The best order of 4 unequal ions in a linear harmonic trap

4 classical particles move on the x axis: 2 of kind A (charge q = 2, trap energy 0.5x²), 1 of kind B (charge q = 6, trap energy 0.5x²) and 1 of kind C (charge q = 9, trap energy 0.5x²). A pair at distance r adds qq′/r. Find the order in the ground state, and enclose its energy E₀.

Bounds, including the cost of other orders, are rounded outwards (lower ones down, upper ones up), and the closest rival's energy down and its slack up. Percentages come from the printed bounds.

Clusters first. Write each trap energy as kx²/2. The k total 4, so Lagrange's identity bounds the trap energy below by Σ_pairs kk′r²/8, and each pair can be minimized alone.
pair | number | energy | best r | minimum
AA | 1 | (1/8)r² + 4/r | 2.52 | 2.3811
AB | 2 | (1/8)r² + 12/r | 3.634 | 4.9529
AC | 2 | (1/8)r² + 18/r | 4.16 | 6.4901
BC | 1 | (1/8)r² + 54/r | 6 | 13.5000
So E₀ ≥ 38.76. The sum of a triple's three such pair energies has the minimum (certified as below) AAB 13.125 (×1), AAC 16.202 (×1), BAC 25.363 (×2). Each pair lies in 2 triples, and dividing the total by 2 gives E₀ ≥ 40.02.

In a fixed order each pair energy is convex in x′ − x, so it lies above its tangent at trial positions, a constant force qq′/r². The particles then decouple. With G the net force on one from the others, minimizing kx²/2 − Gx gives E ≥ E_trial − Σ (kx − G)²/(2k) for that whole order. Take BAAC at −3.5, −0.9, 0.6, 3.7. For each later particle, a row gives the distance, the pair energy and the force on that particle.
B₁ | 2.6, 4.6154, 1.775 | 4.1, 2.9268, 0.714 | 7.2, 7.5, 1.042
A₂ | 1.5, 2.6667, 1.778 | 4.6, 3.913, 0.851
A₃ | 3.1, 5.8065, 1.873
particle | G | kx | slack
B₁ | −3.531 | −3.5 | 0.0004805
A₂ | −0.854 | −0.9 | 0.001058
A₃ | 0.619 | 0.6 | 0.0001805
C₄ | 3.766 | 3.7 | 0.002178
The rows' pair energies sum to 15.0422 + 6.5797 + 5.8065, and the trap adds 13.5550. The minimum for BAAC is therefore in [40.9795, 40.9834].

trial for BAAC | lower | upper | gap/E₀
equal spacing 2.4 from −3.6, matched to the equilibrium | 34.9 | 42.4 | 18%
equilibrium rounded to 0.1 | 40.9795 | 40.9834 | 0.0095%
equilibrium rounded to 0.01 | 40.981363 | 40.981408 | 0.00011%
equilibrium rounded to 0.001 | 40.9813850 | 40.9813881 | 7.6×10⁻⁶%
Measured from the final upper bound, the cluster bounds leave 5.4% and 2.3%.

The closest rival, ABAC, taken at −3.4, −1.4, 0.8, 4, has the unbalanced forces −0.155, 0.069, 0.148, −0.062, so it can't go below its energy less its slack, 45.544 − 0.028 = 45.516. Certifying all 6 orders (up to reflection) at their equilibria, in interval arithmetic, took 0.01 s.
rank | order | spacings | E, at least
1 | BAAC | 2.62, 1.50, 3.11 | 40.9813871
2 | ABAC | 2.04, 2.23, 3.16 | 45.53
3 | AABC | 1.49, 2.02, 3.93 | 46.83
4 | ACAB | 2.33, 2.57, 2.67 | 47.92
5 | AACB | 1.49, 2.36, 3.75 | 49.40
6 | ABCA | 1.97, 3.45, 2.27 | 53.38
The first equilibrium's energy is at most 40.9813872. So 40.9813871 ≤ E₀ ≤ 40.9813872, and the ground state is BAAC. Any inequivalent order costs at least 4.5 more, about 11% of E₀.